Which excitation classes a density-matrix bound needs: 1,4-cyclohexadiene (C₆H₈), (8e, 8o)

The model geometry is D2h, with these bond lengths in Å: C1–C2, C4–C5 1.32; C1–C6, C2–C3, C3–C4, C5–C6 1.50; C1–H1, C2–H2, C4–H5, C5–H6 1.08; C3–H3, C3–H4, C6–H7, C6–H8 1.10. Angles: C4–C3–C2 113°, H3–C3–C2 110°, H2–C2–C3 116°. Dihedrals: C4–C3–C2–C1 0°, C6–C1–C2–C3 0°, H3–C3–C2–C1 about 123°, H2–C2–C3–C4 180°, H1–C1–C2–C3 180°. H is the Coulomb Hamiltonian of 8 electrons in the 8 natural orbitals of a ¹Ag CASSCF/6-31G solution, with 18 inner orbitals (5 ag, 1 b₂g, 3 b₃g, 5 b₁u, 3 b₂u, 1 b₃u) kept full. This finite model is defined by its integrals in double precision, and its lower bounds say nothing about the continuum.

Orbitals (D2h labels; main atomic weights):
1 (b₂u): σ(C1–C2, C4–C5); C1/C2/C4/C5 2p 72%, C1/C2/C4/C5 2s 26%
2 (ag): σ(C1–C2, C4–C5); C1/C2/C4/C5 2p 76%, C1/C2/C4/C5 2s 21%
3 (b₃u): π(C1–C2, C4–C5); C1/C2/C4/C5 2p 96%
4 (b₁g): π(C1–C2, C4–C5); C1/C2/C4/C5 2p 100%
5 (au): π*(C1–C2, C4–C5); C1/C2/C4/C5 2p 100%
6 (b₂g): π*(C1–C2, C4–C5); C1/C2/C4/C5 2p 94%
7 (b₃g): σ*(C1–C2, C4–C5); C1/C2/C4/C5 2s 51%, C1/C2/C4/C5 2p 48%
8 (b₁u): σ*(C1–C2, C4–C5); C1/C2/C4/C5 2p 53%, C1/C2/C4/C5 2s 45%

The determinant Φ with occupations |22220000⟩ lies at −231.7418 hartree. E is H's lowest singlet eigenvalue, in millihartree (mEh) from there, and −E will be called the correlation energy. If operators are sorted by whether each index is filled or empty in Φ, which classes tighten the lower bound?

Energy bounds are rounded outwards (lower ones down, upper ones up). The gaps and percentages that follow come from the printed numbers.

⟨H⟩ is linear in the one- and two-electron density matrices (the moments), so its minimum under conditions that every state obeys is a lower bound, here certified in interval arithmetic. The minimizing moments are called the optimum. With annihilators a, occupations n = a†a and their total N, ⟨B†B⟩ ≥ 0 for any linear combination B of monomials aa (D), a†a† (Q) or a†a (G). For aaa (T1) or a†aa (T2), the three-electron terms cancel in ⟨B†B + BB†⟩ ≥ 0. The moments are spin-invariant, and obey the sum rules ⟨X(N − 8)⟩ = ⟨XS_z⟩ = 0 for X = 1 or a†a.

Full CI (252 ¹Ag functions) gives a state Ψ with the leading weights |22220000⟩ 0.914, |22111100⟩ 0.030, |22202000⟩ 0.0092, |22022000⟩ 0.0071, |22020200⟩ 0.0069, |22200200⟩ 0.0065 and occupations 1.984, 1.984, 1.930, 1.925, 0.075, 0.069, 0.017, 0.016. Ψ proves E ≤ −111.2144 and is numerically exact, so a lower bound's gap to that is its own slack. DQG gives E ≥ −114.53 in 0.2 s, a gap of 3.3156 mEh, or 3.0% of the correlation energy.

Write o for an annihilator on the filled orbitals 1, 2, 3 and 4, and v for one on the empty 5, 6, 7 and 8. The column Φ has ⟨B†B⟩, or ⟨B†B + BB†⟩, in Φ for a monomial B on distinct spin orbitals. Moments are uncertified. Barring one class of monomials from the B of DQG gives:
class | monomials | Φ | E ≥ without it | factor on the gap
oo (D) | C(8,2) = 28 | 1 | −116.80 | ×1.68
ov (D) | 8×8 = 64 | 0 | −115.40 | ×1.26
vv (D) | C(8,2) = 28 | 0 | −116.81 | ×1.69
o†o† (Q) | C(8,2) = 28 | 0 | −116.32 | ×1.54
o†v† (Q) | 8×8 = 64 | 0 | −114.54 | ×1.00
v†v† (Q) | C(8,2) = 28 | 1 | −116.31 | ×1.54
o†o (G) | 8×8 = 64 | 0 | −463 | ×106
o†v (G) | 8×8 = 64 | 0 | −373 | ×79.0
v†o (G) | 8×8 = 64 | 1 | −373 | ×79.0
v†v (G) | 8×8 = 64 | 0 | −527 | ×125

Without vv, the optimum violates D, for example on orbitals 5 [π*(C1–C2, C4–C5)] and 7 [σ*(C1–C2, C4–C5)]. Take B₁ = a₅↓a₅↑ and B₂ = a₇↓a₇↑.
rounded mean of | Ψ | optimum
B₁†B₁ = n₅↑n₅↓ | 0.018 | 0.014
B₂†B₂ = n₇↑n₇↓ | 0.002 | 0.001
B₁†B₂ = a†₅↑a†₅↓a₇↓a₇↑ | 0.002 | −0.010
In the last column the cross term's size exceeds the Cauchy–Schwarz limit √(0.014×0.001) = 0.004. For B = B₁ + 2B₂, ⟨B†B⟩ = 0.014 + 4×0.001 − 4×0.010 = −0.022, against 0.034 in Ψ.

Without o†o†, the optimum violates Q, for example on orbitals 4 [π(C1–C2, C4–C5)] and 5 [π*(C1–C2, C4–C5)]. Take B₁ = a†₅↑a†₅↓ and B₂ = a†₄↑a†₄↓.
rounded mean of | Ψ | optimum
B₁†B₁ = (1−n₅↑)(1−n₅↓) = 1 − n₅↑ − n₅↓ + n₅↑n₅↓ | 0.942 | 0.938
B₂†B₂ = (1−n₄↑)(1−n₄↓) = 1 − n₄↑ − n₄↓ + n₄↑n₄↓ | 0.017 | 0.008
B₁†B₂ = a₅↓a₅↑a†₄↑a†₄↓ = a†₄↑a†₄↓a₅↓a₅↑ | −0.096 | −0.106
In the last column the cross term's size exceeds the Cauchy–Schwarz limit √(0.938×0.008) = 0.087. For B = B₁ + 7B₂, ⟨B†B⟩ = 0.938 + 49×0.008 − 14×0.106 = −0.154, against 0.431 in Ψ.

Without v†v, the optimum violates G, for example on orbitals 5, 6 [π*(C1–C2, C4–C5)] and 7, 8 [σ*(C1–C2, C4–C5)]. Take B₁ = a†₆↓a₈↓ and B₂ = a†₅↑a₇↑.
rounded mean of | Ψ | optimum
B₁†B₁ = (1−n₆↓)n₈↓ = n₈↓ − n₆↓n₈↓ | 0.007 | 0.014
B₂†B₂ = (1−n₅↑)n₇↑ = n₇↑ − n₅↑n₇↑ | 0.007 | 0.011
B₁†B₂ = a†₈↓a₆↓a†₅↑a₇↑ = −a†₅↑a†₈↓a₇↑a₆↓ | −0.001 | 0.755
In the last column the cross term's size exceeds the Cauchy–Schwarz limit √(0.014×0.011) = 0.012. For B = B₁ − B₂, ⟨B†B⟩ = 0.014 + 0.011 − 2×0.755 = −1.485, against 0.016 in Ψ.

Now add one three-index class to DQG. An eigenvalue is the least value of a condition's mean square over B with coefficients of norm 1, here at the DQG optimum (– if above −10⁻⁵).
class | monomials | Φ | eigenvalue | E ≥ | gap closed
ooo (T1) | C(8,3) = 56 | 1 | – | −114.53 | 0%
oov (T1) | C(8,2)×8 = 224 | 0 | −0.0021 | −113.49 | 31%
ovv (T1) | 8×C(8,2) = 224 | 0 | −0.0025 | −113.43 | 33%
vvv (T1) | C(8,3) = 56 | 1 | – | −114.53 | 0%
o†oo (T2) | 8×C(8,2) = 224 | 0 | – | −114.53 | 0%
o†ov (T2) | 8×8×8 = 512 | 0 | −0.0019 | −113.54 | 30%
o†vv (T2) | 8×C(8,2) = 224 | 1 | – | −114.53 | 0%
v†oo (T2) | 8×C(8,2) = 224 | 1 | – | −114.53 | 0%
v†ov (T2) | 8×8×8 = 512 | 0 | −0.0023 | −112.943 | 48%
v†vv (T2) | 8×C(8,2) = 224 | 0 | −0.00040 | −114.53 | 0%

Within v†ov, the DQG optimum violates T2, for example on orbitals 3, 4 [π(C1–C2, C4–C5)] and 5, 6 [π*(C1–C2, C4–C5)]. Take B₁ = a†₆↓a₅↑a₃↑ and B₂ = a†₆↓a₆↑a₄↑ (braces are anticommutators).
rounded mean of | Ψ | DQG
{B₁†, B₁} = n₃↑n₅↑(1−n₆↓) + (1−n₃↑)(1−n₅↑)n₆↓ = n₆↓ + n₃↑n₅↑ − n₃↑n₆↓ − n₅↑n₆↓ | 0.01953 | 0.03067
{B₂†, B₂} = n₄↑n₆↑(1−n₆↓) + (1−n₄↑)(1−n₆↑)n₆↓ | 0.01897 | 0.01581
{B₁†, B₂} = [(1−n₆↓) + n₆↓]a†₃↑a†₅↑a₆↑a₄↑ = a†₃↑a†₅↑a₆↑a₄↑ | −0.01835 | −0.02235
In the last column the cross term's size exceeds the Cauchy–Schwarz limit √(0.03067×0.01581) = 0.02202. For B = 2B₁ + 3B₂, ⟨B†B + BB†⟩ = 4×0.03067 + 9×0.01581 − 12×0.02235 = −0.00323, against 0.02865 in Ψ. Alone, this 2×2 block gains next to nothing.

Two classes in the same B also bring their cross terms. The best six of the 21 pairs within T1 or T2:
pair | their separate shares | E ≥ | gap closed
o†ov with v†vv | 30% and 0% | −112.280 | 68%
o†oo with v†ov | 0% and 48% | −112.296 | 67%
o†vv with v†ov | 0% and 48% | −112.365 | 65%
v†ov with o†ov | 48% and 30% | −112.530 | 60%
ovv with oov | 33% and 31% | −112.535 | 60%
v†ov with v†vv | 48% and 0% | −112.943 | 48%

Across o†ov and v†vv, the DQG optimum violates T2, for example on orbitals 1, 2 [σ(C1–C2, C4–C5)], 3 [π(C1–C2, C4–C5)], 5, 6 [π*(C1–C2, C4–C5)] and 8 [σ*(C1–C2, C4–C5)]. Take B₁ = a†₂↑a₅↑a₃↑, B₂ = a†₁↑a₆↑a₃↑ and B₃ = a†₈↑a₆↑a₅↑.
rounded mean of | Ψ | DQG
{B₁†, B₁} = (1−n₂↑)n₃↑n₅↑ + n₂↑(1−n₃↑)(1−n₅↑) = n₂↑ − n₂↑n₃↑ − n₂↑n₅↑ + n₃↑n₅↑ | 0.01818 | 0.02091
{B₂†, B₂} = (1−n₁↑)n₃↑n₆↑ + n₁↑(1−n₃↑)(1−n₆↑) | 0.01706 | 0.01525
{B₃†, B₃} = n₅↑n₆↑(1−n₈↑) + (1−n₅↑)(1−n₆↑)n₈↑ | 0.00779 | 0.00481
{B₁†, B₂} = −[n₃↑ + (1−n₃↑)]a†₁↑a†₅↑a₆↑a₂↑ = −a†₁↑a†₅↑a₆↑a₂↑ | −0.00085 | −0.00051
{B₁†, B₃} = −[n₅↑ + (1−n₅↑)]a†₃↑a†₈↑a₆↑a₂↑ = −a†₃↑a†₈↑a₆↑a₂↑ | 0.00678 | 0.00721
{B₂†, B₃} = [n₆↑ + (1−n₆↑)]a†₃↑a†₈↑a₅↑a₁↑ = a†₃↑a†₈↑a₅↑a₁↑ | 0.00578 | 0.00642
For B = B₁ + B₂ − 3B₃, the last column gives ⟨B†B + BB†⟩ = 0.02091 + 0.01525 + 9×0.00481 − 2×0.00051 − 6×0.00721 − 6×0.00642 = −0.00335, against 0.02829 in Ψ. Alone, this 3×3 block gains next to nothing.

Across o†oo and v†ov, the DQG optimum violates T2, for example on orbitals 2 [σ(C1–C2, C4–C5)], 3, 4 [π(C1–C2, C4–C5)], 5 [π*(C1–C2, C4–C5)] and 7, 8 [σ*(C1–C2, C4–C5)]. Take B₁ = a†₈↓a₅↑a₃↑, B₂ = a†₇↓a₅↑a₄↑ and B₃ = a†₂↓a₄↑a₃↑.
rounded mean of | Ψ | DQG
{B₁†, B₁} = n₃↑n₅↑(1−n₈↓) + (1−n₃↑)(1−n₅↑)n₈↓ = n₈↓ + n₃↑n₅↑ − n₃↑n₈↓ − n₅↑n₈↓ | 0.0201 | 0.0248
{B₂†, B₂} = n₄↑n₅↑(1−n₇↓) + (1−n₄↑)(1−n₅↑)n₇↓ | 0.0165 | 0.0150
{B₃†, B₃} = (1−n₂↓)n₃↑n₄↑ + n₂↓(1−n₃↑)(1−n₄↑) | 0.0053 | 0.0007
{B₁†, B₂} = −[n₅↑ + (1−n₅↑)]a†₃↑a†₇↓a₈↓a₄↑ = −a†₃↑a†₇↓a₈↓a₄↑ | −0.0016 | −0.0019
{B₁†, B₃} = [n₃↑ + (1−n₃↑)]a†₂↓a†₅↑a₈↓a₄↑ = a†₂↓a†₅↑a₈↓a₄↑ | −0.0045 | −0.0050
{B₂†, B₃} = −[n₄↑ + (1−n₄↑)]a†₂↓a†₅↑a₇↓a₃↑ = −a†₂↓a†₅↑a₇↓a₃↑ | −0.0032 | −0.0032
For B = B₁ + B₂ + 4B₃, the last column gives ⟨B†B + BB†⟩ = 0.0248 + 0.0150 + 16×0.0007 − 2×0.0019 − 8×0.0050 − 8×0.0032 = −0.0184, against 0.0566 in Ψ. Alone, this 3×3 block gains next to nothing.

From the best pair, classes are added according to the eigenvalue that they expose at the last optimum.
added | eigenvalue | spin-adapted operators | E ≥ | gap over −E | DQG gap closed | seconds
o†ov, v†vv | −0.0031 | 280 | −112.280 | 0.96% | 68% | 0.3
v†oo | −0.00061 | 368 | −111.2673 | 0.048% | 98% | 0.5
o†oo, o†vv, v†ov, ooo, oov, ovv, vvv | not calculated | 960 | −111.2514 | 0.033% | 99% | 1.1

With 29% of the operators, o†ov and v†vv bring 69% of what all of T1 and T2 bring.